Degenerate orbitals and ferromagnetism on a graph of six sites and seven bonds

N electrons have the one-particle Hamiltonian T for each spin, and a repulsion U > 0 on every site. Find the lowest eigenvalue E₀ and all ground states for
  (a) T = (c₁†c₂ + c₂†c₃ + 3c₂†c₄ + 2c₂†c₅ + 2c₂†c₆ + c₃†c₄ + c₄†c₅ + h.c.) + 9c₂†c₂ + c₄†c₄; N = 2
  (b) T = (c₁†c₂ + c₂†c₃ + 2c₂†c₄ + c₂†c₅ + c₂†c₆ + c₃†c₄ + c₄†c₅ + h.c.) + 3c₂†c₂ + c₄†c₄; N = 2
  (c) T = (2c₁†c₂ + c₂†c₃ + 2c₂†c₄ + c₂†c₅ + c₂†c₆ + c₃†c₄ + c₄†c₅ + h.c.) + 6c₂†c₂ + c₄†c₄; N = 2
  (d) T = (c₁†c₂ + 2c₂†c₃ + 6c₂†c₄ − c₂†c₅ + 2c₂†c₆ + 2c₃†c₄ − 2c₄†c₅ + h.c.) + 9c₂†c₂ + 7c₄†c₄; N = 2

(a) With b = c₁ + c₂, c₂ + c₃ + c₄, 2c₂ + c₄ + c₅, 2c₂ + c₆, Σ b†b has T's hoppings and the diagonal (1, 10, 1, 2, 1, 1). So T = Σ b†b − Σ c†c, and as the squares and the repulsion are nonnegative, E₀ ≥ −N = −2. Equality requires that no site is doubly occupied, and that all electrons are in orbitals that every b annihilates. These are spanned by
  φ₁ = (0, 0, 1, −1, 1, 0)
  φ₂ = (1, −1, −1, 2, 0, 2)
Filling each with spin up reaches the bound. Sites 5 and 6 belong to one orbital each, so in a ground state each orbital has just one electron. Where two orbitals overlap, avoiding double occupancy then makes their spins symmetric (Mielke and Tasaki). Some of the overlaps link φ₁ and φ₂ at site 3, so the ground states are one multiplet of spin 1, at E₀ = −2.

(b) With b = c₁ + c₂, c₂ + c₃ + c₄, c₂ + c₄ + c₅, c₂ + c₆, Σ b†b has T's hoppings and the diagonal (1, 4, 1, 2, 1, 1). So T = Σ b†b − Σ c†c, and E₀ ≥ −N = −2. The null orbitals are
  φ₁ = (0, 0, 1, −1, 1, 0)
  φ₂ = (1, −1, 0, 1, 0, 1)
Sites 5 and 6 belong to one orbital each. Overlaps link φ₁ and φ₂ at site 4, so the ground states are one multiplet of spin 1, at E₀ = −2.

(c) With b = c₁ + 2c₂, c₂ + c₃ + c₄, c₂ + c₄ + c₅, c₂ + c₆, Σ b†b has T's hoppings and the diagonal (1, 7, 1, 2, 1, 1). So T = Σ b†b − Σ c†c, and E₀ ≥ −N = −2. The null orbitals are
  φ₁ = (0, 0, 1, −1, 1, 0)
  φ₂ = (2, −1, 0, 1, 0, 1)
Sites 5 and 6 belong to one orbital each. Overlaps link φ₁ and φ₂ at site 4, so the ground states are one multiplet of spin 1, at E₀ = −2.

(d) With b = c₁ + c₂, 2c₂ + c₃ + 2c₄, c₂ + 2c₄ − c₅, 2c₂ + c₆, Σ b†b has T's hoppings and the diagonal (1, 10, 1, 8, 1, 1). So T = Σ b†b − Σ c†c, and E₀ ≥ −N = −2. The null orbitals are
  φ₁ = (0, 0, −2, 1, 2, 0)
  φ₂ = (2, −2, 2, 1, 0, 4)
Sites 5 and 6 belong to one orbital each. Some of the overlaps link φ₁ and φ₂ at site 3, so the ground states are one multiplet of spin 1, at E₀ = −2.